Moment hierarchy for the transverse-field Ising ferromagnet on a bond-depleted square lattice, J = (−1, −1, −1), h = 2

Spins 1/2 with Pauli matrices X, Y, Z sit on an infinite square lattice with 1/4 of its bonds removed. Its 2D cell has four sites (A, B1, B2, C), and B1(1,0) is B1 shifted by (1,0) cells. Each cell's six bonds form three symmetry classes:
class 1, J₁ = −1: A–B1, A–B2 (making three-site paths)
class 2, J₂ = −1: B1–C, B2–C (making three-site paths)
class 3, J₃ = −1: A–B1(1,0), A–B2(0,1) (making three-site paths)
H = Σ J ZᵢZⱼ − h Σ Xᵢ counts each bond once, with h = 2. Bound the ground-state energy per site, e.

Bounds and proved ranges are rounded outwards (lower ends down, upper ends up). Gaps and percentages come from the printed numbers.

Let z₁, z₂, z₃ be the means of ⟨ZZ⟩ over each class and x(A), x(B), x(C) those of ⟨X⟩ over each letter's sites. Then e = −0.5 z₁ − 0.5 z₂ − 0.5 z₃ − 0.5 x(A) − x(B) − 0.5 x(C). Squares give a first bound. Products are symmetrized, so that anticommuting strings cancel, and a string outside H is bounded by ±1.
Call A site 0 and B1, B2, B1(1,0), B2(0,1) sites 1 to 4, with T₁ = Z₀Z₁+Z₀Z₂, T₂ = Z₀Z₃+Z₀Z₄ and T₃ = X₀. For V = −1.3 + 0.2 T₁ + 0.2 T₂ + T₃,
  0 ≤ V² = 1.69 − 0.52 T₁ − 0.52 T₂ − 2.6 T₃ + 0.04 T₁² + 0.08 T₁T₂ + 0.4 T₁T₃ + 0.04 T₂² + 0.4 T₂T₃ + T₃².
On average T₁ = 2z₁, T₂ = 2z₃, T₃ = x(A), T₁² ≤ 4, T₁T₂ ≤ 4, T₁T₃ = 0, T₂² ≤ 4, T₂T₃ = 0 and T₃² = 1, so −1.04 z₁ − 1.04 z₃ − 2.6 x(A) ≥ −3.33.
Call B1 site 0 and A, C, A(−1,0) sites 1 to 3, with T₁ = Z₀Z₁, T₂ = Z₀Z₂, T₃ = Z₀Z₃ and T₄ = X₀. For V = −1.3 + 0.3 T₁ + 0.1 T₂ + 0.3 T₃ + T₄,
  0 ≤ V² = 1.69 − 0.78 T₁ − 0.26 T₂ − 0.78 T₃ − 2.6 T₄ + 0.09 T₁² + 0.06 T₁T₂ + 0.18 T₁T₃ + 0.6 T₁T₄ + 0.01 T₂² + 0.06 T₂T₃ + 0.2 T₂T₄ + 0.09 T₃² + 0.6 T₃T₄ + T₄².
On average T₁ = z₁, T₂ = z₂, T₃ = z₃, T₄ = x(B), T₁² = 1, T₁T₂ ≤ 1, T₁T₃ ≤ 1, T₁T₄ = 0, T₂² = 1, T₂T₃ ≤ 1, T₂T₄ = 0, T₃² = 1, T₃T₄ = 0 and T₄² = 1, so −0.78 z₁ − 0.26 z₂ − 0.78 z₃ − 2.6 x(B) ≥ −3.18.
Call C site 0 and B1, B2 sites 1 to 2, with T₁ = Z₀Z₁+Z₀Z₂ and T₂ = X₀. For V = −1.2 + 0.4 T₁ + T₂,
  0 ≤ V² = 1.44 − 0.96 T₁ − 2.4 T₂ + 0.16 T₁² + 0.8 T₁T₂ + T₂².
On average T₁ = 2z₂, T₂ = x(C), T₁² ≤ 4, T₁T₂ = 0 and T₂² = 1, so −1.92 z₂ − 2.4 x(C) ≥ −3.08.
Multiplying by 5/26, 5/13 and 5/24 and adding gives e ≥ −2.5052.

Any state bounds e from above. These repeat a unit along the given cell vectors, perhaps with commuting or disjoint gates on top, so that interval arithmetic can evaluate them on the infinite lattice.
optimized unit | repeated by | e ≤
four unentangled spins | (1,0) (0,1) | −2.1878
four spins with 6 commuting gates exp(−iθSᶻSᶻ), one a bond, in local axes | (1,0) (0,1) | −2.2215
one 16-site cluster | (2,0) (0,2) | −2.2204
one 16-site cluster joined by three 4-site gates | (2,0) (0,2) | −2.2276

The matrix ⟨P†Q⟩ over any list of operators is positive semidefinite in every state. A ground state averaged over symmetries keeps its energy, so entries can be equated under translations and 2 point operations, and many vanish or coincide by spin symmetries and time reversal. Optimizing over the remaining entries, or moments, is a semidefinite program, whose dual certificate is verified in interval arithmetic. Lists are centred on A, B1 and C, with 1 included, and reach is the sum of an operator's sites' distances from the centre, in bonds. For example, with A, B1, B1(1,0), B2 as sites 0 to 3, the matrix's real part includes
P \ Q | Z₀ | Z₁ | Z₂ | Z₃ | iY₀
Z₀ | 1 | z₁ | z₃ | z₁ | x(A)
Z₁ | z₁ | 1 | ⟨Z₁Z₂⟩ | ⟨Z₁Z₃⟩ | 0
Z₂ | z₃ | ⟨Z₁Z₂⟩ | 1 | ⟨Z₂Z₃⟩ | 0
Z₃ | z₁ | ⟨Z₁Z₃⟩ | ⟨Z₂Z₃⟩ | 1 | 0
iY₀ | x(A) | 0 | 0 | 0 | 1

rung | operators added (how many at each centre) | moments | e ≥ | relative gap to −2.2276 | seconds
1 | X, Y, Z to reach 1 (15+12+9); H's own bond strings to reach 1 (4+3+2) | 46 | −2.3320 | 4.7% | <0.1
2 | X, Y, Z to reach 2 (36+30+18) | 149 | −2.2812 | 2.4% | <0.1
3 | other Pauli strings on bonds to reach 1 (32+24+16) | 318 | −2.2595 | 1.4% | 0.1
4 | products of spins two steps apart to reach 2 (117+81+36) | 1228 | −2.2515 | 1.1% | 0.8
5 | three-spin products to reach 2 (162+81+27) | 1263 | −2.2500 | 1.0% | 1
6 | H's own bond strings to reach 7 (48+42+30) | 4398 | −2.2489 | 0.96% | 16
Three-spin products live on connected triples.

Starting from rung 5's −2.2500, each group of operators is either dropped or extended by one shell:
operators | e ≥ if dropped | next reach (how many) | moments | e ≥ if extended
X, Y, Z | −2.2502 | not run | – | –
H's own bond strings | −2.2500 | 3 (12+10+6) | 1634 | −2.2494
other Pauli strings on bonds | −2.2503 | not run | – | –
products of spins two steps apart | −2.2525 | not run | – | –
three-spin products | −2.2515 | not run | – | –
Dropping products of spins two steps apart costs most, 0.0025 or 11% of that rung's gap. Adding other Pauli strings on bonds gained 0.0217 at first, but only 0.0003 of that is lost by dropping them now.

Rung 6 raises the −2.5052 worked out above to −2.2489, with a separate certificate that isn't printed. So −2.2489 ≤ e ≤ −2.2276, which is 0.0398 to 0.0611 below the unentangled state's −2.1878. Quantum Monte Carlo on 1024 sites at temperature 1/10 gives an uncertified −2.2285 ± 0.0005, 96% of the way from the lower bound to the upper. Minimizing and maximizing a mean under rung 5 and e ≤ −2.2276 bounds it too.
symmetry-averaged mean | rung 6, uncertified | best trial state | proved range
z₁ | 0.493 | 0.522 | 0.281 to 0.681
z₂ | 0.408 | 0.423 | 0.217 to 0.591
z₃ | 0.486 | 0.513 | not run
x(A) | 0.711 | 0.663 | not run
x(B) | 0.771 | 0.745 | not run
x(C) | 0.858 | 0.845 | 0.690 to 0.961
ZZ on A–C (2 steps) | 0.358 | not run | 0.100 to 0.595
ZZ on A–C(1,0) (2 steps) | 0.338 | not run | 0.088 to 0.579
ZZ on A–B1(0,1) (3 steps) | 0.431 | not run | 0.113 to 0.664
ZZ on A–B1(0,−1) (3 steps) | 0.424 | not run | not run
ZZ on A–C(1,1) (4 steps) | 0.355 | not run | not run

At other values of h, rung 5 and a state with commuting gates, its repeating unit and angles chosen afresh for each row, give these bounds, beside some of the rung's uncertified means:
h | e ≥ | e ≤ | relative gap | x(A) | x(B) | x(C) | ZZ on A–C
0.5 | −1.5445 | −1.5443 | 0.013% | 0.13 | 0.17 | 0.25 | 0.96
1 | −1.6797 | −1.6783 | 0.083% | 0.27 | 0.35 | 0.48 | 0.84
1.5 | −1.9122 | −1.9034 | 0.46% | 0.47 | 0.56 | 0.69 | 0.63
2.5 | −2.6740 | −2.6409 | 1.3% | 0.87 | 0.90 | 0.94 | 0.18
3 | −3.1364 | −3.1195 | 0.54% | 0.93 | 0.94 | 0.96 | 0.10
4 | −4.0977 | −4.0913 | 0.16% | 0.96 | 0.97 | 0.98 | 0.05